Seven quantum particles joined as a network of 9 bonds: bounds from springs

Seven distinguishable particles of mass 1, except that number 3 has mass 10, move in the three-dimensional continuum at zero total momentum. They are bonded along 12, 14, 15, 16, 23, 34, 36, 37, 45, and H = Σpᵢ²/2mᵢ + Σ_bonds v(r), with ħ = 1. Bound the ground-state energy E for v = −1/r and v = r⁶.

Bounds are rounded outwards (lower ones down, upper ones up), and the constants in their formulas in the safe direction. Percentages come from the printed numbers.

If the kinetic energy is at least Σap², with each p conjugate to its bond, then E is at least the sum of the lowest levels e(a) of ap² + v. The naive split divides each particle's 1/2m equally among its bonds. Any springs kr²/2 on the bonds give a split that wastes nothing: if their ground state has ⟨r²⟩ = (3/2)D on a bond, then a = kD²/2 and p = Σₗ⟨rₗ·r⟩pₗ/⟨r²⟩ (optimized Hall–Post). In the tables D, a and e are rounded down in turn, and sums count each bond of a row. For k = 1 the normal modes' z = ω² solve (z − 2)(5z⁵ − 62z⁴ + 272z³ − 520z² + 435z − 128) = 0, and are 0.670, 1.14, 1.79, 2, 3.59, 5.21, so Σω = ΣD ≈ 8.816.
bonds | naive a | D | a
12, 16 | 1/8 + 1/4 = 3/8 | 1.0980 | 0.6028
14 | 1/8 + 1/6 = 7/24 | 0.9808 | 0.4809
15 | 1/8 + 1/4 = 3/8 | 1.0780 | 0.5810
23, 36 | 1/4 + 1/80 = 21/80 | 0.8277 | 0.3425
34 | 1/80 + 1/6 = 43/240 | 0.7641 | 0.2919
37 | 1/80 + 1/2 = 41/80 | 1.0453 | 0.5463
45 | 1/6 + 1/4 = 5/12 | 1.0962 | 0.6008

For v = −1/r, scaling gives e(a) = −0.25/a. The best springs obey k ∝ 1/D^(3/2), solved by iteration (0.05 s) and rounded.
bond | naive e | e at k = 1 | tuned k | D | a | e
12 (×2) | −0.6667 | −0.4148 | 0.43 | 1.5337 | 0.5057 | −0.4944
14 | −0.8572 | −0.5199 | 0.51 | 1.3588 | 0.4708 | −0.5311
15 | −0.6667 | −0.4303 | 0.35 | 1.7510 | 0.5365 | −0.4660
23 (×2) | −0.9524 | −0.7300 | 0.81 | 0.9991 | 0.4042 | −0.6186
34 | −1.3954 | −0.8565 | 1 | 0.8699 | 0.3783 | −0.6609
37 | −0.4879 | −0.4577 | 0.34 | 1.7896 | 0.5444 | −0.4593
45 | −0.6000 | −0.4162 | 0.36 | 1.7216 | 0.5335 | −0.4687
Summing over bonds gives E ≥ −7.2454 (naive), −4.9702 (k = 1) and −4.8120 (tuned k). Parabolas α + 0.202 kr²/2 that touch v lie above it, so envelope theory gives Σα + (3/2)Σω ≤ −6.4133 + 9.5127 × √0.202, and E ≤ −2.1378. A Gaussian with variances sD has ⟨H⟩ ≤ 2.3782/s − 6.2323/√s, so E ≤ −4.0830 at s = 0.582. Write it as exp(−ρ²/4s). Any function of this hyperradius ρ sees at most −0.52849∇² − 25.321/ρ in 18 dimensions, the operator that reproduces those terms, so E ≤ −4.1978.
Thus −4.8120 ≤ E ≤ −4.1978. Relative to the best upper bound, the three splits fall short by 73%, 18% and 15%, and the envelope misses by 49%. Tuning the springs closes 20% of the gap left at k = 1.

For v = r⁶, scaling gives e(a) ≥ 4.33859 a^(3/4). The best springs obey k ∝ D², solved by iteration (0.05 s) and rounded.
bond | naive e | e at k = 1 | tuned k | D | a | e
12 (×2) | 2.079 | 2.968 | 1 | 1.1507 | 0.6620 | 3.184
14 | 1.721 | 2.505 | 0.85 | 1.0630 | 0.4802 | 2.502
15 | 2.079 | 2.887 | 0.94 | 1.1157 | 0.5850 | 2.902
23 (×2) | 1.591 | 1.942 | 0.68 | 0.9461 | 0.3043 | 1.777
34 | 1.194 | 1.722 | 0.61 | 0.9009 | 0.2475 | 1.522
37 | 2.627 | 2.756 | 0.91 | 1.0963 | 0.5468 | 2.758
45 | 2.250 | 2.960 | 0.98 | 1.1387 | 0.6353 | 3.087
Summing over bonds gives E ≥ 17.211 (naive), 22.650 (k = 1) and 22.693 (tuned k). Parabolas α + 4.23 kr²/2 that touch v lie below it, so envelope theory gives Σα + (3/2)Σω ≥ −8.443 + 12.305 × √4.23, and E ≥ 16.864. A Gaussian with variances sD has ⟨H⟩ ≤ 3.0765/s + 1140.2 s³, so E ≤ 23.687 at s = 0.173. Functions of its hyperradius see at most −0.68367∇² + 0.14397 ρ⁶ in 18 dimensions, so E ≤ 23.401.
Thus 22.693 ≤ E ≤ 23.401. Relative to the best upper bound, the three splits fall short by 26%, 3.2% and 3.0%, and the envelope misses by 28%. Tuning the springs closes 6% of the gap left at k = 1.